Counting the levels of a Klapisch-type model potential

In the continuum in three dimensions, H = −½∇² + V(r) in atomic units, with V(r) = −(1 + 18e^(−4r) + 10r e^(−2r))/r. For E = −0.006, −0.01 and −0.024, limit the number N(ℓ) of levels below E with angular momentum ℓ, and the total Σ(2ℓ + 1)N(ℓ).

Limits and their constants are rounded outwards to the digits shown (lower ones down, upper ones up), before being turned into whole counts; bounds on q may have an extra margin. The tables' limits and the percentages come from the printed numbers.

In t = ln r, N(ℓ) counts the levels of −d²/dt² − q below −λ², where λ = ℓ + ½ and q = r²(E − V)/0.5. At E = −0.006, q = r(2 − 0.012r + 20r e^(−2r) + 36e^(−4r)), which peaks at r ≈ 83 and vanishes at 167. As q ≤ 83.34 ≤ 9.5², only ℓ ≤ 8 can count (Hardy). Each nodal interval needs its own share of ∫q₊^p dt, where q₊ = max(q, 0) (Bargmann for p = 1, otherwise Glaser–Martin–Grosse–Thirring):
∫q₊ dt ≈ 180.67, times 1/2, gives N ≤ 90.34/λ
∫q₊² dt ≈ 9331.0, times 3/16, gives N ≤ 1750/λ³
∫q₊⁴ dt ≈ 4.4094×10⁷, times 945/8192, gives N ≤ 5087000/λ⁷
∫√q₊ dt ≈ 34.998, times 2/π, gives N ≤ 22.29, as V is monotonic (Calogero–Cohn)
Solvable wells in t, with y ∝ r^b, give both limits. Morse's c + A(2y − y²) has ⌈(√A − √(λ² − c))/|b| − ½⌉ levels. A negative count means none. Interval arithmetic proves:
(a) Aimed at ℓ = 0, y = r/83 allows q ≥ 83(2y − y²), so N ≥ ⌈8.610 − λ⌉.
(b) Aimed at ℓ = 6, y = r/83 allows q ≤ 4.39 + 79(2y − y²), so N ≤ ⌈8.389 − √(λ² − 4.39)⌉ for λ² > 4.39.
(c) Aimed at ℓ = 0, y = (r/66)^(2/3) allows q ≤ 0.19 + 100(2y − y²), so N ≤ ⌈14.500 − 3√(λ² − 0.19)/2⌉.
The table has the three integral limits that depend on λ, which are to be rounded down, and the lettered ones, which are to be rounded up. Then come the range that all the limits prove, Calogero and Cohn's included, and the true N from a validated node count.
ℓ | p=1 | p=2 | p=4 | (a) | (b) | (c) | proved | N
0 | 180.7 | 14000 | 652000000 | 8.11 | none | 14.14 | 9–15 | 11
1 | 60.3 | 519 | 298000 | 7.11 | none | 12.35 | 8–13 | 9
2 | 36.2 | 112 | 8340 | 6.11 | 7.03 | 10.81 | 7–8 | 7
3 | 25.9 | 40.9 | 791 | 5.11 | 5.59 | 9.30 | 6 | 6
4 | 20.1 | 19.3 | 137 | 4.11 | 4.41 | 7.79 | 5 | 5
5 | 16.5 | 10.6 | 33.5 | 3.11 | 3.31 | 6.28 | 4 | 4
6 | 13.9 | 6.38 | 10.4 | 2.11 | 2.24 | 4.78 | 3 | 3
7 | 12.1 | 4.15 | 3.82 | 1.11 | 1.19 | 3.27 | 2 | 2
8 | 10.7 | 2.85 | 1.59 | 0.11 | 0.16 | 1.77 | 1 | 1
The total, 290, is bracketed by 9 + 24 + 35 + 42 + 45 + 44 + 39 + 30 + 17 = 285 and 15 + 39 + 40 + 42 + 45 + 44 + 39 + 30 + 17 = 311. For ℓ ≤ 8, Bargmann alone allows 1590, and all the integrals 773. Numerically, as λ rises from ½, N drops at λ ≈ 0.57, 1.25, 1.76, 2.15, 2.65, 3.63, 4.63, 5.63, 6.63, 7.63 and 8.63. These have Σλ ≈ 45.16 and Σλ³ ≈ 1740, which are 50% and 99% of their Lieb–Thirring limits, 90.34 and 1750.

At E = −0.01, q = r(2 − 0.02r + 20r e^(−2r) + 36e^(−4r)), which peaks at r ≈ 50 and vanishes at 100. As q ≤ 50.01 ≤ 7.5², only ℓ ≤ 6 can count. The integrals are about 114.00, 3404.9, 5716300 and 28.536, so N ≤ 57.01/λ, 638.5/λ³, 659500/λ⁷ and 18.17.
(a) Aimed at ℓ = 0, y = r/50 allows q ≥ 50(2y − y²), so N ≥ ⌈6.571 − λ⌉.
(b) Aimed at ℓ = 4, y = r/50 allows q ≤ 4.41 + 46(2y − y²), so N ≤ ⌈6.283 − √(λ² − 4.41)⌉ for λ² > 4.41.
(c) Aimed at ℓ = 0, y = (r/36)^(2/3) allows q ≤ 0.14 + 68(2y − y²), so N ≤ ⌈11.870 − 3√(λ² − 0.14)/2⌉.
ℓ | p=1 | p=2 | p=4 | (a) | (b) | (c) | proved | N
0 | 114.1 | 5110 | 84500000 | 6.07 | none | 11.38 | 7–12 | 9
1 | 38.1 | 190 | 38600 | 5.07 | none | 9.70 | 6–10 | 7
2 | 22.9 | 40.9 | 1090 | 4.07 | 4.93 | 8.17 | 5 | 5
3 | 16.3 | 14.9 | 103 | 3.07 | 3.49 | 6.66 | 4 | 4
4 | 12.7 | 7.01 | 17.7 | 2.07 | 2.31 | 5.15 | 3 | 3
5 | 10.4 | 3.84 | 4.34 | 1.07 | 1.20 | 3.64 | 2 | 2
6 | 8.78 | 2.33 | 1.35 | 0.07 | 0.14 | 2.14 | 1 | 1
The total, 145, is bracketed by 7 + 18 + 25 + 28 + 27 + 22 + 13 = 140 and 12 + 30 + 25 + 28 + 27 + 22 + 13 = 157.

At E = −0.024, q = 2r − 0.048r² + 20r²e^(−2r) + 36r e^(−4r), which peaks at r ≈ 21 and vanishes at 41.7. As q ≤ 20.84 ≤ 5.5², only ℓ ≤ 4 can count. The integrals are about 55.667, 649.83, 174210 and 20.669, so N ≤ 27.84/λ, 121.9/λ³, 20100/λ⁷ and 13.16.
(a) Aimed at ℓ = 3, y = r/21 allows q ≥ −1.21 + 22(2y − y²), so N ≥ ⌈4.190 − √(λ² + 1.21)⌉.
(b) Aimed at ℓ = 0, y = r/19 allows q ≥ 19(2y − y²), so N ≥ ⌈3.858 − λ⌉.
(c) Aimed at ℓ = 3, y = r/21 allows q ≤ 4.84 + 16(2y − y²), so N ≤ ⌈3.500 − √(λ² − 4.84)⌉ for λ² > 4.84.
(d) Aimed at ℓ = 0, y = √(r/18) allows q ≤ 0.01 + 21(2y − y²), so N ≤ ⌈8.666 − 2√(λ² − 0.01)⌉.
ℓ | p=1 | p=2 | p=4 | (a) | (b) | (c) | (d) | proved | N
0 | 55.7 | 976 | 2580000 | 2.98 | 3.35 | none | 7.69 | 4–8 | 6
1 | 18.6 | 36.2 | 1180 | 2.32 | 2.35 | none | 5.68 | 3–6 | 5
2 | 11.2 | 7.81 | 32.94 | 1.45 | 1.35 | 2.32 | 3.68 | 2–3 | 2
3 | 7.96 | 2.85 | 3.13 | 0.52 | 0.35 | 0.78 | 1.67 | 1 | 1
4 | 6.19 | 1.34 | 0.54 | −0.45 | −0.65 | −0.42 | −0.33 | 0 | 0
The total, 38, is bracketed by 4 + 9 + 10 + 7 = 30 and 8 + 18 + 15 + 7 = 48.

Where the rounded working above lands on a short decimal, the bound is taken one unit further out, to allow for the digits not shown.